Second-order bounds on the dipole moment μ_z of H₂GaNH₂

H₂GaNH₂ has the twofold axis z pointing from Ga to N, and its two ends twisted by τ from the planar (yz) form. It has Ga–H = 1.57 Å, Ga–N = 1.82 Å, N–H′ = 1.01 Å, ∠HGaN = 117°, ∠H′NGa = 124° and τ = 0°. Ĥ is the Coulomb Hamiltonian of 8 electrons (34 more are frozen) in 9 orbitals: 10a₁² 11a₁² 5b₂² 4b₁² of Hartree–Fock (RHF) in cc-pVDZ, and the lowest 5 of the 6 virtual combinations closest to the STO-3G space. Its rounded integrals define a finite-basis problem, not the continuum one. Energies are in Eh, with totals counted from E(RHF) = −1979.997 Eh. The Fock levels are 10a₁ −0.610 (42% on Ga), 11a₁ −0.474, 5b₂ −0.422 (60% on H), 4b₁ −0.387 (89% on N), 5b₁ 0.185 (90% on Ga), 12a₁ 0.330 (46% on Ga), 13a₁ 0.448 (61% on Ga), 6b₂ 0.534 (48% on Ga) and 14a₁ 0.655 (48% on H′). Percentages are uncertified weights of orbitals on sets of like atoms and, below, of vectors in excitations i → a of the RHF determinant (only the largest are listed).

ψ is the lowest of 1436 ¹A₁ states (in C₂v), and A is the dipole moment μ_z, Σqz over all charges q, about the centre of nuclear charge (in D). Operators are projected on these states. Enclose ⟨A⟩ in ψ with a width quadratic in the error of the trial states φ: configuration interaction truncated by excitation rank. A sharp floor under the second level may be used. Bounds are rounded outwards. Widths are taken from the printed bounds; other table entries, intermediate steps and diagnostics use unrounded values.

As exceptions, shares of the width and ratios quoted in the text come from the printed numbers. The bound s on the sine of φ's angle to ψ is rounded up.

The one-electron matrix of A has the rounded eigenvalues −9.64, −6.88, −6.46, −1.04, −0.84, 1.74, 5.04, 5.23, 5.67, and the frozen electrons add 7.05. Filling the unrounded ones from either end with 4 pairs gives A₋ = −41.1 ≤ A ≤ A₊ = 42.5. The second ¹A₁ level (85% 4b₁ → 5b₁), rounded down, is β = 0.252. A verified Cholesky factorization of Ĥ − β plus a rank-one term proves that only ψ lies below it (this step needs the whole matrix, and is not timed below). Let E and a be the means in φ, r = (Ĥ − E)φ, σ = ‖r‖ and f = (A − a)φ. By Temple and Eckart, the sine of φ's angle to ψ is at most s = σ/√(σ² + (β − E)²).

For x ⊥ φ, subtracting [Ĥ, |x⟩⟨φ| − |φ⟩⟨x|] from A leaves ⟨A⟩ unchanged since ψ is an eigenstate (the hypervirial theorem). In φ, the mean becomes a′ = a − 2⟨r, x⟩ and the spread ρ = ‖f − Kx‖, where K is Ĥ − E projected off φ. Splitting ψ along and across φ then puts ⟨A⟩ between a′ ∓ 2sρ + s²(A∓ − a′ ∓ 2σ‖x‖), and solving Kx ≈ f removes the term linear in s.

CISDTQ5 has E = −0.0451 and σ = 0.004455, so s = 0.004455/√(0.004455² + 0.2971²) ≈ 0.0150. It has a = 1.2685, ‖f‖ = 5.769 and ⟨r, f⟩ = −1.23×10⁻⁶. On f, K has mean 0.58157 and root mean square 0.60417, so the best multiple is x = (0.58157/0.60417²) f = 1.59 f, with ρ = 5.769×√(1 − (0.58157/0.60417)²) ≈ 1.56. With x minimizing ρ among m vectors f, Kf, …:
m | ms | ρ | ‖x‖ | a′ | 2sρ | lower | upper
0 | – | 5.77 | 0 | 1.2685 | 0.173 | 1.08 | 1.46
1 | 4 | 1.56 | 9.19 | 1.2685 | 0.0469 | 1.21 | 1.33
2 | 8 | 0.954 | 10.2 | 1.2687 | 0.0286 | 1.230 | 1.307
4 | 12 | 0.425 | 11.1 | 1.2686 | 0.0128 | 1.246 | 1.291
8 | 17 | 0.0519 | 11.6 | 1.2686 | 0.00156 | 1.257 | 1.280
16 | 25 | 0.000319 | 11.6 | 1.2687 | 9.55×10⁻⁶ | 1.259 | 1.278

At m = 16 the bounds are 1.2687 − 9.55×10⁻⁶ − 0.000225×(42.37 + 0.10) and 1.2687 + 9.55×10⁻⁶ + 0.000225×(41.23 + 0.10). The two terms in ρ are then 0.10% of the width, against 91% at m = 0. The last x is 53% 4b₁ → 5b₁, 16% 11a₁ → 12a₁ and 12% 11a₁ → 13a₁, and its largest contributions to a′ − a are 1.0×10⁻⁵ (11a₁² 5b₂² 4b₁² → 5b₁² 12a₁² 6b₂²), 9.8×10⁻⁶ (11a₁² 5b₂² 4b₁² → 5b₁² 12a₁² 13a₁²) and 8.8×10⁻⁶ (10a₁ 11a₁ 5b₂² 4b₁² → 5b₁² 12a₁ 13a₁ 6b₂²).

Diagonalization gives 1.26866, from which these errors are counted. Each row uses the first m within 15% of its best width, and the last column divides its width by 0.401, the distance from RHF's 0.868 to the uncertified true 1.269 (A₋ or A₊ marks a bound no better than that):
φ | dimension | σ | s | error of a | of the last a′ | width at m = 0 | m used | lower | upper | relative width
RHF | 1 | 0.235 | 0.683 | −0.40 | 0.0092 | 56 | 1 | −25 | 26 | 130
CISD | 78 | 0.0652 | 0.216 | −0.011 | −0.0051 | 9.1 | 4 | −1.1 | 3.6 | 12
CISDT | 298 | 0.0478 | 0.160 | −0.017 | −0.0012 | 5.9 | 8 | 0.1 | 2.4 | 5.7
CISDTQ | 751 | 0.00957 | 0.0322 | 0.00025 | −7.2×10⁻⁵ | 0.84 | 8 | 1.220 | 1.316 | 0.24
CISDTQ5 | 1163 | 0.00445 | 0.0150 | −0.00014 | −4.3×10⁻⁶ | 0.38 | 16 | 1.259 | 1.278 | 0.047
CISDTQ56 | 1380 | 0.000532 | 0.00179 | 2.1×10⁻⁶ | −1.0×10⁻⁷ | 0.043 | 16 | 1.26851 | 1.26879 | 0.00070

From CISD to CISDTQ56, s falls 120-fold, the plain width 210-fold and the corrected one 17000-fold. The RHF value, 0.868267, is first excluded by CISDTQ, and CISDTQ56 proves that correlation in this space raises ⟨A⟩ by 0.40024 to 0.40053 D. ⟨A⟩ is positive, as CISDT is the first to prove. Of the uncertified shift, 0.401, changes of occupation (chiefly 11a₁ −0.023, 5b₂ −0.024, 4b₁ −0.021, 5b₁ +0.022 and 12a₁ +0.029) supply 0.058. The other 0.343 is off-diagonal, A_pq times the density matrix, with its largest terms from 4b₁–5b₁ (2×2.09×0.0763 ≈ 0.32) and 11a₁–12a₁ (2×2.18×(−0.0147) ≈ −0.064).

Changing Ga–N from 1.82 Å, with new orbitals, CISDTQ56 gives:
Ga–N | RHF | range | s | m | ρ | a′ | lower | upper
1.60 Å | 1.79 | [−39.5, 39.7] | 0.0012 | 16 | 0.00011 | 2.05194 | 2.05188 | 2.05199
2.10 Å | −0.41 | [−46, 46.1] | 0.0034 | 16 | 0.00058 | 0.2078 | 0.2072 | 0.2083

So ⟨A⟩ falls at each step from 1.60 Å to 2.10 Å.